Barta and Temple with polynomials for a linear-plus-quadratic potential in a ball

(a) A particle in the unit ball, with ψ = 0 on the boundary, has H = −∇² + V with V = 4r² − 12r (ħ²/2m = 1). E₀ is its lowest energy. Enclose E₀.
(b) As in (a), with V = 30r² − 12r.

Bounds are rounded outwards (lower ones down, upper ones up), the second level without V is rounded down, and energy variances are rounded up. Gaps and percentages come from the rounded numbers as printed.

(a) The ground state has no node, so work among radial states. Here ∇²ψ = ψ″ + 2ψ′/r, with weight r².

If ψ > 0 inside, Barta's inequality gives E₀ ≥ inf U, where U = Hψ/ψ.

For ψ = (1 − r)(1 + r) = 1 − r², Hψ = 6 − 12r + 4r² + 12r³ − 4r⁴, and
  (1 − r)(1 + r)(U − 23/8) = 25/8 − 12r + 55r²/8 + 12r³ − 4r⁴ = (r − 1/2)²[r(8 − 4r) + 13/2] + (75/8)(r − 2/5)² ≥ 0
so E₀ ≥ 23/8 = 2.875.

For ψ = (1 − r)(1 + r − r²/2) = 1 − 3r²/2 + r³/2, Hψ = 9 − 18r + 4r² + 18r³ − 12r⁴ + 2r⁵, and
  (1 − r)(2 + 2r − r²)(U − 7/2) = 11 − 36r + 37r²/2 + 65r³/2 − 24r⁴ + 4r⁵ = (r − 1/2)²[4r(r − 5/2)² + (19 − 27r/2)] + 16(r − 5/8)² + r/8 ≥ 0
so E₀ ≥ 7/2 = 3.5.

Without V the second level of this sector is 4π² > 39. As
  V + 8 = 8 − 12r + 4r² = (1 − r)(8 − 4r) ≥ 0
H's second level is E₁ ≥ 39 − 8 = 31 = ρ. If E₁ ≥ ρ, then (H − E₀)(H − ρ) ≥ 0, so a state of mean energy η < ρ and variance σ² gives Temple's bounds η − σ²/(ρ − η) ≤ E₀ ≤ η.

For ψ = 1 + r/4 − 9r²/4 + r³, (H − 5)ψ = −1/(2r) + 17/2 − 101r/4 + 49r²/4 + 23r³ − 21r⁴ + 4r⁵. Averaging over the normalized measure, ⟨rⁿ⟩ = 3/(n + 3). Then
  ‖ψ‖² = ⟨1 + r/2 − 71r²/16 + 7r³/8 + 89r⁴/16 − 9r⁵/2 + r⁶⟩ = 1 + 3/8 − 213/80 + 7/16 + 267/112 − 27/16 + 1/3 = 151/840
  (ψ, (H − 5)ψ) = ⟨−1/(2r) + 67/8 − 22r − 219r²/16 + 731r³/8 − 1089r⁴/16 − 163r⁵/4 + 285r⁶/4 − 30r⁷ + 4r⁸⟩ = −3/4 + 67/8 − 33/2 − 657/80 + 731/16 − 3267/112 − 489/32 + 95/4 − 9 + 12/11 = −123/12320
  ‖(H − 5)ψ‖² = ⟨1/(4r²) − 17/(2r) + 195/2 − 883r/2 + 13165r²/16 − 1653r³/8 − 21959r⁴/16 + 1692r⁵ − 375r⁶/2 − 868r⁷ + 625r⁸ − 168r⁹ + 16r¹⁰⟩ = 3/4 − 51/4 + 195/2 − 2649/8 + 7899/16 − 1653/16 − 9411/16 + 1269/2 − 125/2 − 1302/5 + 1875/11 − 42 + 48/13 = 3539/11440
so η = 5 + (−123/12320)/(151/840) = 32851/6644 and σ² = (3539/11440)/(151/840) − (369/6644)² < 1.72. Thus E₀ ≥ 32851/6644 − 1.72/(31 − 32851/6644) > 4.878.

So 4.878 ≤ E₀ ≤ 4.945, a gap of 0.67% of the kinetic energy (9.94). Numerically (uncertified) E₀ ≈ 4.9305. On the same scale the lower bounds 2.875, 3.500 and 4.878 miss it by 21%, 14% and 0.53%, and the upper by 0.15%.

(b) For ψ = (1 − r)(1 − r/2) = 1 − 3r/2 + r²/2, Hψ = 3/r − 3 − 12r + 48r² − 51r³ + 15r⁴, and
  r(2 − r)(U − 46/5) = 6 − 92r/5 − 74r²/5 + 72r³ − 30r⁴ = (r − 2/5)²[r(48 − 30r) + 16/5] + (126/5)(r − 7/15)² ≥ 0
so E₀ ≥ 46/5 = 9.2.

As
  V + 6/5 = 6/5 − 12r + 30r² = 30(r − 1/5)² ≥ 0
H's second level is E₁ ≥ 39 − 6/5 > 37 = ρ.

For ψ = 1 − r/2 − 3r²/2 + r³, (H − 12)ψ = 1/r − 3 − 18r + 54r² − 9r³ − 57r⁴ + 30r⁵. Averaging over the normalized measure, ⟨rⁿ⟩ = 3/(n + 3). Then
  ‖ψ‖² = ⟨1 − r − 11r²/4 + 7r³/2 + 5r⁴/4 − 3r⁵ + r⁶⟩ = 1 − 3/4 − 33/20 + 7/4 + 15/28 − 9/8 + 1/3 = 79/840
  (ψ, (H − 12)ψ) = ⟨1/r − 7/2 − 18r + 137r²/2 − 12r³ − 303r⁴/2 + 126r⁵ + 123r⁶/2 − 102r⁷ + 30r⁸⟩ = 3/2 − 7/2 − 27/2 + 411/10 − 6 − 909/14 + 189/4 + 41/2 − 153/5 + 90/11 = 1/308
  ‖(H − 12)ψ‖² = ⟨1/r² − 6/r − 27 + 216r − 18r² − 2004r³ + 3642r⁴ + 900r⁵ − 7155r⁶ + 4266r⁷ + 2709r⁸ − 3420r⁹ + 900r¹⁰⟩ = 3 − 9 − 27 + 162 − 54/5 − 1002 + 10926/7 + 675/2 − 2385 + 6399/5 + 8127/11 − 855 + 2700/13 = 1737/2002
so η = 12 + (1/308)/(79/840) = 10458/869 and σ² = (1737/2002)/(79/840) − (30/869)² < 9.23. Thus E₀ ≥ 10458/869 − 9.23/(37 − 10458/869) > 11.664.

So 11.664 ≤ E₀ ≤ 12.035, a gap of 3.6% of the kinetic energy (10.2). Numerically (uncertified) E₀ ≈ 12.0041. On the same scale the lower bounds 9.200 and 11.664 miss it by 27% and 3.3%, and the upper by 0.30%.